Weighted clusters for the mixed-spin (1, 1/2) Heisenberg model on a bond-depleted diamond lattice, J = (1, 0.4, 0.4)

Spins 1 (A sites) and 1/2 (B sites) sit on an infinite diamond lattice with 3/16 of its bonds removed. Its 3D cell has eight sites (A1, A2, B1 to B6), and B3(0,−1,−1) is B3 shifted by (0,−1,−1) cells. Each cell's 13 bonds form three symmetry classes:
class 1, J₁ = 1: A1–B2, A1–B3, A1–B6, A2–B1, A2–B4, A2–B5 (making three-arm stars)
class 2, J₂ = 0.4: B1–B2, B1–B3(0,−1,−1), B2–B5(1,0,1), B3–B4(1,0,1), B4–B6, B5–B6(0,−1,−1) (making hexagons)
class 3, J₃ = 0.4: A1–A2(0,0,1) (making dimers)
H = Σ J Sᵢ·Sⱼ counts each bond once, with ħ = 1. Bound the ground-state energy per site, e.

Bounds are rounded outwards (lower ones down, upper ones up). Gaps and percentages come from the printed numbers.

Let c₁, c₂, c₃ be the means of ⟨S·S⟩ over each class. Then e = 0.75 c₁ + 0.3 c₂ + 0.05 c₃. Adding angular momenta shows 3c₁ ≥ −5/2 on a three-arm star (A1, B2, B3, B6), c₁ + 2c₂ ≥ −3/2 on a three-arm star (B1, B2, B3(0,−1,−1), A2) and 3c₁ + c₃ ≥ −7/2 on a four-arm star (A1, B2, B3, B6, A2(0,0,1)). Multiplying by 0.15, 0.15 and 0.05 and summing gives e ≥ −0.7750.

Any state bounds e from above. These repeat a unit along the given cell vectors, perhaps with commuting or disjoint gates on top, so that interval arithmetic can evaluate them on the infinite lattice.
optimized unit | repeated by | e ≤
eight unentangled spins | (1,0,0) (0,1,0) (0,0,1) | −0.5 + 10⁻⁶
eight spins with 13 commuting gates exp(−iθSᶻSᶻ), one a bond, in local axes | (1,0,0) (0,1,0) (0,0,1) | −0.6504
one 8-site cluster | (1,0,0) (0,1,0) (0,0,1) | −0.6773
one 8-site cluster joined by two 4-site gates | (1,0,0) (0,1,0) (0,0,1) | −0.6836

For Anderson's cluster bound, spread one cell's total couplings, 6 for c₁, 2.4 for c₂ and 0.4 for c₃, over the matching terms in a cluster, to make an operator W. Averaged over its symmetry copies, ⟨W⟩ = 8e in the ground state, so e ≥ λ/8 for its lowest eigenvalue λ. The weights can be tuned, and other terms added with weights that cancel over equivalent places, since neither changes that average. These are five of 34 clusters tried with tuned weights, each the best trade-off of bound and simplicity in its size range, except IV, picked as a weaker contrast:
I, A1 with its four neighbours and two further sites: A1, A2(0,0,1), B2, B3, B6, B1, B5(1,0,1)
II, A1 with its four neighbours and four further sites: A1, A2(0,0,1), B2, B3, B6, B1, B5(1,0,1), B1(0,1,1), B5(0,1,1)
III, A1 with its four neighbours and seven further sites: A1, A2(0,0,1), B2, B3, B6, B4(0,0,1), B1, B5(1,0,1), B1(0,0,1), B5(0,0,1), B1(0,1,1), B5(0,1,1)
IV, a class-1 bond with its five neighbours and five further sites: A1, B2, A2(0,0,1), B4(0,0,1), B1, B5(1,0,1), B3, B6, B4, B4(1,0,1), B3(0,−1,−1), B6(1,−1,0)
V, A1 with its four neighbours and nine further sites: A1, A2(0,0,1), B2, B3, B6, B1(0,0,1), B4(0,0,1), B5(0,0,1), B1, B4, B1(0,1,1), B4(1,0,1), B5(1,0,1), B5(0,1,1)

The table has certified lower bounds on e, with the number of free weights in brackets. The gap is from a row's best bound to the best trial state's energy, relative to that energy's magnitude, 0.6836.
cluster | sites | bonds by class | equal weights | tuned weights | added pair terms | added four-site terms | gap | seconds
I | 7 | 3+2+1 | −0.7579 | −0.7446 (1) | −0.7434 (3) | −0.7434 (8) | 8.7% | <0.1
II | 9 | 3+4+1 | −0.7368 | −0.7353 (2) | −0.7318 (9) | −0.7314 (56) | 7.0% | 1
III | 12 | 6+4+1 | −0.7320 | −0.7220 (4) | −0.7171 (21) | not run | 4.9% | 1
IV | 12 | 4+6+1 | −0.7964 | −0.7324 (4) | −0.7204 (16) | not run | 5.4% | 2
V | 14 | 6+6+1 | −0.7187 | −0.7128 (1) | −0.7114 (4) | not run | 4.1% | 10
On V, tuned weights close 17% of the gap from −0.7187 and added pair terms 4.0%.

Number the sites of V from 1 to 14. Each row's terms share its weight evenly.
for | terms | equal weight | mean in a ground state of that W | tuned weight
c₁ | 1–3, 1–4, 1–5 | 3 | −0.766 | 4.9
c₁ | 2–6, 2–7, 2–8 | 3 | −0.816 | 1.1
c₂ | 3–9, 3–13, 4–11, 4–12, 5–10, 5–14 | 2.4 | −0.311 | 2.4
c₃ | 1–2 | 0.4 | −0.642 | 0.4
Equal weights let c₁ be −0.816 on 2–6 but −0.766 on the equivalent 1–3. Tuning gives these two terms the weights 0.37 and 1.6, and both means become −0.796 in a mixture of the tuned W's lowest states. For total Sᶻ = 1, 2, 3, 4, 5, W's lowest levels are −5.7023, −5.7023, −5.7023, −5.0956, −4.3461, and no other sector goes below the least of them. With these rounded weights, interval Cholesky factorization proves W ≥ −5.7024, so e ≥ −0.7128.

That optimum still tells apart operators that the lattice makes equivalent. Added terms equalize the set below, the best of up to four tried, using two of the three further free weights.
added terms | mean beforehand | weight
S·S on 3–4, 3–5, 4–5 | 0.240 | −1.7
S·S on 6–7, 6–8, 7–8 | 0.250 | 1.3
S·S on 9–10, 11–14, 12–13 | 0.245 | 0.4
The four earlier weights are now 4.5, 1.5, 2.4, 0.4. With this rounding, W ≥ −5.6914, so e ≥ −0.7115, a gain of 0.0013. The table's −0.7114 comes from a separate certificate, with all four free weights tuned to seven decimals.

The best lower bound is the table's entry for V with added pair terms, whose certificate isn't printed. So −0.7114 ≤ e ≤ −0.6836, which is 0.1836 to 0.2114 below the unentangled state's −0.5. Quantum Monte Carlo on 1728 sites at temperature 1/20 gives an uncertified −0.6917 ± 0.0002, 71% of the way from the lower bound to the upper.
uncertified mean | optimum of cluster V | best trial state | difference × coefficient in e
c₁ | −0.7983 | −0.7929 | 0.0041
c₂ | −0.2652 | −0.1796 | 0.0257
c₃ | −0.6619 | −0.7020 | −0.0020
The last column adds up to 0.0278, which is cluster V's gap.

Retuning cluster III, without added terms, at other values of J₂ gives these bounds, beside its uncertified means:
J₂ | e ≥ | c₁ | c₂ | c₃
−0.2 | −0.6700 | −0.82 | 0.17 | −0.66
0 | −0.6507 | −0.82 | 0.00 | −0.68
0.2 | −0.6788 | −0.81 | −0.26 | −0.62
0.6 | −0.7706 | −0.77 | −0.34 | −0.78
0.8 | −0.8229 | −0.75 | −0.36 | −0.86
1.2 | −0.9347 | −0.72 | −0.38 | −1.01
Used as a trial state at another J₂, the original ground state has energy e + (0.75 c₂)(J₂ − 0.4), which can't be below that row's bound. Since e ≤ −0.6836, J₂ = 1.2 gives c₂ ≥ (−0.9347 + 0.6836)/0.6 ≥ −0.419 and J₂ = 0 gives c₂ ≤ (−0.6507 + 0.6836)/(−0.3) ≤ −0.109.